3-state Potts model on the kagome lattice, with J₁, J₂, J₃, J₃′ and J₄

The infinite kagome lattice consists of the integer points (x, y) with x and y not both even, with metric R² = x² + xy + y². Each site has one of 3 colours s, and H = Σ J δ(sᵢ, sⱼ), counting each pair once, with couplings labelled by symmetry class.

class | R² | example | pairs per site
1 | 1 | (1,0) to (0,1) | 2
2 | 3 | (−1,0) to (0,1) | 2
3 | 4 | (0,1) to (2,1), a site at its midpoint | 2
3′ | 4 | (−1,0) to (1,0), no site at its midpoint | 1
4 | 7 | (3,0) to (0,1) | 4

Bound the ground-state energy per site, E₀, for (J₁, J₂, J₃, J₃′, J₄) = (−6, −1, 1, 2, 1), (5, 1, 1, 1, 1) and (8, 4, 8, 5, −1).

With spatial averages P = ⟨δ(sᵢ, sⱼ)⟩, the energy per site is E = 2J₁P₁ + 2J₂P₂ + 2J₃P₃ + J₃′P₃′ + 4J₄P₄. An inequality that holds in every state of a small cluster can be averaged over all the cluster's symmetry images. That makes it a linear constraint on these moments in any configuration, periodic or not. Below, a, b, c, … are the values on a cluster's sites, in order, and brackets give the classes of their pairs. Each step adds a constraint that the last optimum violates, and minimizes E again. The steps were picked from a wider search, with the final certificate known.

For (−6, −1, 1, 2, 1), E = −12P₁ − 2P₂ + 2P₃ + 2P₃′ + 4P₄. Term by term, E ≥ −14 at the moments (P₁, P₂, P₃, P₃′, P₄) = (1, 1, 0, 0, 0).
On the straight row a (0,1), b (1,1), c (2,1) [ab, bc in class 1; ac in 3], weights 1, −1, 1 give ⟨Σ N²⟩ = 3 − 4P₁ + 2P₃ ≥ 1, or L₁ = 1 − 2P₁ + P₃ ≥ 0. Here N is the total weight of the sites of one colour, and 3 integers with a given sum have the least Σ N² when as equal as possible. It was −1 at the last optimum; now linear programming gives E ≥ −12 at (1, 1, 1, 0, 0).
On the triangle a (1,0), b (−2,1), c (0,1) [ac in 1; bc in 3; ab in 4], weights 1, 1, −1 give ⟨Σ N²⟩ = 3 − 2P₁ − 2P₃ + 2P₄ ≥ 1, or L₂ = 1 − P₁ − P₃ + P₄ ≥ 0. It was −1; now E ≥ −28/3 at (2/3, 1, 1/3, 0, 0).
On (−1,0), (0,1), (1,1) [bc in 1; ab in 2; ac in 4], weights 1, −1, 1 give ⟨Σ N²⟩ = 3 − 2P₁ − 2P₂ + 2P₄ ≥ 1, or L₃ = 1 − P₁ − P₂ + P₄ ≥ 0. It was −2/3; now E ≥ −8 at (1, 1, 1, 0, 1).
On (−1,0), (1,0), (0,1) [bc in 1; ac in 2; ab in 3′], weights 1, 1, −1 give ⟨Σ N²⟩ = 3 − 2P₁ − 2P₂ + 2P₃′ ≥ 1, or L₄ = 1 − P₁ − P₂ + P₃′ ≥ 0. It was −1, but (2/3, 1/3, 1/3, 0, 0) still reaches −8.
On a (3,0), b (0,1), c (1,1), d (1,3) [bc in 1; ac in 2; cd in 3; ab, ad, bd in 4], weights 1, 1, −1, 1 give ⟨Σ N²⟩ = 4 − 2P₁ − 2P₂ − 2P₃ + 6P₄ ≥ 1+1, or L₅ = 1 − P₁ − P₂ − P₃ + 3P₄ ≥ 0. It was −1/3; now E ≥ −54/7 at (5/7, 2/7, 3/7, 0, 1/7).
On (1,0), (−1,1), (0,1) [ac, bc in 1; ab in 2], weights 1, 1, −1 give ⟨Σ N²⟩ = 3 − 4P₁ + 2P₂ ≥ 1, or L₆ = 1 − 2P₁ + P₂ ≥ 0. It was −1/7; now E ≥ −68/9 at (2/3, 1/3, 1/3, 0, 1/9).
On a (0,−1), b (−1,0), c (1,0), d (−2,1), e (0,1) [ab, bd, ce in 1; ac, be in 2; ad, de in 3; ae, bc in 3′; cd in 4], weights 1, −1, −1, 1, 1 give ⟨Σ N²⟩ = 5 − 6P₁ − 4P₂ + 4P₃ + 4P₃′ − 2P₄ ≥ 1, or L₇ = 2 − 3P₁ − 2P₂ + 2P₃ + 2P₃′ − P₄ ≥ 0. It was −1/9; now E ≥ −15/2 at (3/4, 1/2, 1/2, 1/4, 1/4).
The certificate is E + 15/2 = (5/2)L₁ + L₄ + (3/2)L₅ + (3/2)L₆ + (1/2)L₇, in which no term is negative. From above, a search of periodic cells suggests colour 1 at (1,−2), (0,−1), (1,−1), (2,−1), (−1,0), (1,0), (−2,1), (−1,1), (0,1), (1,1), (−1,2), (3,3); colour 2 at (3,−1), (3,0), (5,0), (2,1), (3,1), (4,1), (5,1), (3,2), (−2,3), (1,6), (0,7), (1,7); otherwise colour 3, with periods (4,4), (−4,8) (36-site 2√3×2√3 cell). Per cell 54 of 72, 36 of 72, 36 of 72, 9 of 36 and 36 of 144 pairs are alike, which matches the optimum, so E₀ = −15/2.
Relative to the ordering energy (a uniformly random configuration’s energy minus this one’s), −2 + 15/2 = 11/2, the gap went 118%, 82%, 33%, 9.1%, 9.1%, 3.9%, 1.0%, 0, and dropping one constraint reopens it to 9.1% (L₁), 9.1% (L₅), 3.9% (L₆) or 1.0% (L₇). Dropping just L₄ costs nothing. For general couplings the multipliers are (−10J₁ − 20J₂ − 12J₃ − 15J₃′ − 28J₄)/4 on L₁, (−6J₁ − 12J₂ − 12J₃ − 7J₃′ − 20J₄)/2 on L₄, (2J₁ + 4J₂ + 4J₃ + 3J₃′ + 12J₄)/4 on L₅, (2J₁ + 12J₂ + 4J₃ + 7J₃′ + 12J₄)/4 on L₆ and (6J₁ + 12J₂ + 12J₃ + 9J₃′ + 20J₄)/4 on L₇. Varying J₄ alone, the proof holds for 9/10 ≤ J₄ ≤ 11/10.

For (5, 1, 1, 1, 1), E = 10P₁ + 2P₂ + 2P₃ + P₃′ + 4P₄. With L₁ to L₇, E ≥ 0 at (0, 0, 0, 0, 0).
On a (1,−1), b (1,0), c (3,0), d (0,1) [ab, bd in 1; ad in 2; bc in 3′; ac, cd in 4], unit weights give ⟨Σ N²⟩ = 4 + 4P₁ + 2P₂ + 2P₃′ + 4P₄ ≥ 4+1+1, or L₈ = −1 + 2P₁ + P₂ + P₃′ + 2P₄ ≥ 0. It was −1; now E ≥ 1 at (0, 0, 0, 1, 0).
On a (1,0), b (−1,1), c (1,1), d (1,2) [ac, cd in 1; ab in 2; ad, bc in 3; bd in 4], unit weights give ⟨Σ N²⟩ = 4 + 4P₁ + 2P₂ + 4P₃ + 2P₄ ≥ 4+1+1, or L₉ = −1 + 2P₁ + P₂ + 2P₃ + P₄ ≥ 0. It was −1; now E ≥ 2 at (0, 0, 1/2, 1, 0).
The certificate is E − 2 = L₈ + L₉ + 6P₁ + P₄. Take colour 1 where x − y ≡ 0 mod 3; colour 2 for 2; otherwise colour 3 (9-site √3×√3 cell). Per cell 0 of 18, 18 of 18, 0 of 18, 0 of 9 and 0 of 36 pairs are alike, and the moments are (0, 1, 0, 0, 0), so E₀ = 2.
Relative to the ordering energy, 19/3 − 2 = 13/3, the gap went 46%, 23%, 0, and dropping one constraint reopens it to 23% (L₈) or 23% (L₉). The simpler choice of colour 1 at (0,1); colour 2 at (1,0); otherwise colour 3, with periods (2,0), (0,2) (3-site cell) has moments (0, 0, 1, 1, 0), so the certificate's nonzero term is L₉ = 1, and it lies 1 above the lower bound.

For (8, 4, 8, 5, −1), E = 16P₁ + 8P₂ + 16P₃ + 5P₃′ − 4P₄. With L₁ to L₉, E ≥ −4 at (0, 0, 0, 0, 1).
On (1,−1), (3,0), (0,1) [ac in 2; ab, bc in 4], weights 1, −1, 1 give ⟨Σ N²⟩ = 3 + 2P₂ − 4P₄ ≥ 1, or L₁₀ = 1 + P₂ − 2P₄ ≥ 0. It was −1; now E ≥ 0 at (0, 1/3, 0, 0, 2/3).
On a (1,−1), b (3,−1), c (1,0), d (−1,1), e (0,1), f (1,1), g (2,1), k (3,1), l (1,2), m (−1,3), o (1,3), with [ab] for δ(a, b), add these lines, whose means follow the arrows:
  2([ac] + [de] + [gk] + [lo]) + [ce] + [gl] → 10P₁
  [cg] + [el] → 2P₂
  2([ab] + [af] + [bk] + [df] + [dm] + [fk] + [fo] + [mo]) + [cl] + [eg] → 18P₃
  4([bf] + [fm]) + 2([ad] + [ko]) → 12P₃′
  −2([be] + [bl] + [cm] + [gm]) → −8P₄
Over 3¹¹ states the least sum is 1, so L₁₁ = −1 + 10P₁ + 2P₂ + 18P₃ + 12P₃′ − 8P₄ ≥ 0. It was −17/3; now E ≥ 53/24 at (0, 0, 1/4, 1/24, 1/2).
On a (1,−2), b (−1,−1), c (0,−1), d (1,−1), e (2,−1), f (−1,0), g (1,0), k (−2,1), l (−1,1), m (0,1), o (1,1), p (−1,2), add:
  [ac] + [ad] + [bc] + [bf] + [cd] + [cf] + [de] + [dg] + [eg] + [fk] + [fl] + [gm] + [go] + [kl] + [lm] + [lp] + [mo] + [mp] → 18P₁
  [ab] + [ae] + [bk] + [cg] + [cl] + [df] + [dm] + [eo] + [fm] + [gl] + [kp] + [op] → 12P₂
  [af] + [ag] + [bd] + [bl] + [ce] + [ck] + [do] + [em] + [fp] + [gp] + [km] + [lo] → 12P₃
  [cm] + [dl] + [fg] → 3P₃′
Over 3¹² states the least sum is 9, so L₁₂ = −3 + 6P₁ + 4P₂ + 4P₃ + P₃′ ≥ 0. It was −47/24; now E ≥ 108/25 at (0, 31/50, 0, 13/25, 81/100).
On the sites of L₁₂, add:
  5([ac] + [ad] + [bc] + [bf] + [de] + [eg] + [fk] + [go] + [kl] + [lp] + [mo] + [mp]) + 4([cd] + [cf] + [dg] + [fl] + [gm] + [lm]) → 84P₁
  3([ab] + [ae] + [bk] + [eo] + [kp] + [op]) + [cg] + [cl] + [df] + [dm] + [fm] + [gl] → 24P₂
  7([af] + [ag] + [bd] + [bl] + [ce] + [ck] + [do] + [em] + [fp] + [gp] + [km] + [lo]) → 84P₃
  4([cm] + [dl] + [fg]) → 12P₃′
  −2([al] + [am] + [bg] + [bm] + [co] + [cp] + [dk] + [dp] + [ef] + [el] + [fo] + [gk]) → −24P₄
Over 3¹² states the least sum is 22, so L₁₃ = −11 + 42P₁ + 12P₂ + 42P₃ + 6P₃′ − 12P₄ ≥ 0. It was −254/25; now E ≥ 326/59 at (127/354, 31/177, 0, 26/177, 104/177).
On the sites of L₁₂, add:
  2([ac] + [ad] + [bc] + [bf] + [de] + [eg] + [fk] + [go] + [kl] + [lp] + [mo] + [mp]) → 24P₁
  [ab] + [ae] + [bk] + [eo] + [kp] + [op] − 2([cg] + [cl] + [df] + [dm] + [fm] + [gl]) → −6P₂
  6([af] + [ag] + [bd] + [bl] + [ce] + [ck] + [do] + [em] + [fp] + [gp] + [km] + [lo]) → 72P₃
  4([cm] + [dl] + [fg]) → 12P₃′
  −3([al] + [am] + [bg] + [bm] + [co] + [cp] + [dk] + [dp] + [ef] + [el] + [fo] + [gk]) → −36P₄
Over 3¹² states the least sum is −10, so L₁₄ = 5 + 12P₁ − 3P₂ + 36P₃ + 6P₃′ − 18P₄ ≥ 0. It was −54/59; now E ≥ 347/62 at (53/186, 83/372, 9/124, 10/93, 455/744).
The certificate is E − 347/62 = (15/124)L₁₀ + (25/124)L₁₁ + (54/31)L₁₂ + (23/372)L₁₃ + (29/372)L₁₄. Take colour 1 at (3,0), (0,1), (1,3); colour 2 at (1,0), (3,1), (0,3); otherwise colour 3, with periods (2,2), (−2,4) (9-site √3×√3 cell). Per cell 9 of 18, 0 of 18, 0 of 18, 0 of 9 and 18 of 36 pairs are alike, and the moments are (1/2, 0, 0, 0, 1/2), so 347/62 ≤ E₀ ≤ 6. The gap, (23/372)·4 + (29/372)·2 = 25/62, comes from L₁₃ = 4 and L₁₄ = 2. The search did not close it.
Relative to the ordering energy, 41/3 − 6 = 23/3, the gap went 130%, 78%, 49%, 22%, 6.2%, 5.3%, and dropping one constraint widens it to 6.7% (L₁₀), 7.8% (L₁₁), 21% (L₁₂), 7.7% (L₁₃) or 6.2% (L₁₄). The simpler choice of colour 1 where 2x + y ≡ 0, 2 mod 4; colour 2 for 1; otherwise colour 3 (6-site cell) has moments (0, 1/3, 2/3, 1/3, 1/3), so the certificate's nonzero terms are L₁₀ = 2/3, L₁₁ = 13, L₁₂ = 4/3, L₁₃ = 19 and L₁₄ = 24, and it lies (15/124)·(2/3) + (25/124)·13 + (54/31)·(4/3) + (23/372)·19 + (29/372)·24 = 1501/186 above the lower bound.

The searches whose results were kept took 2 s.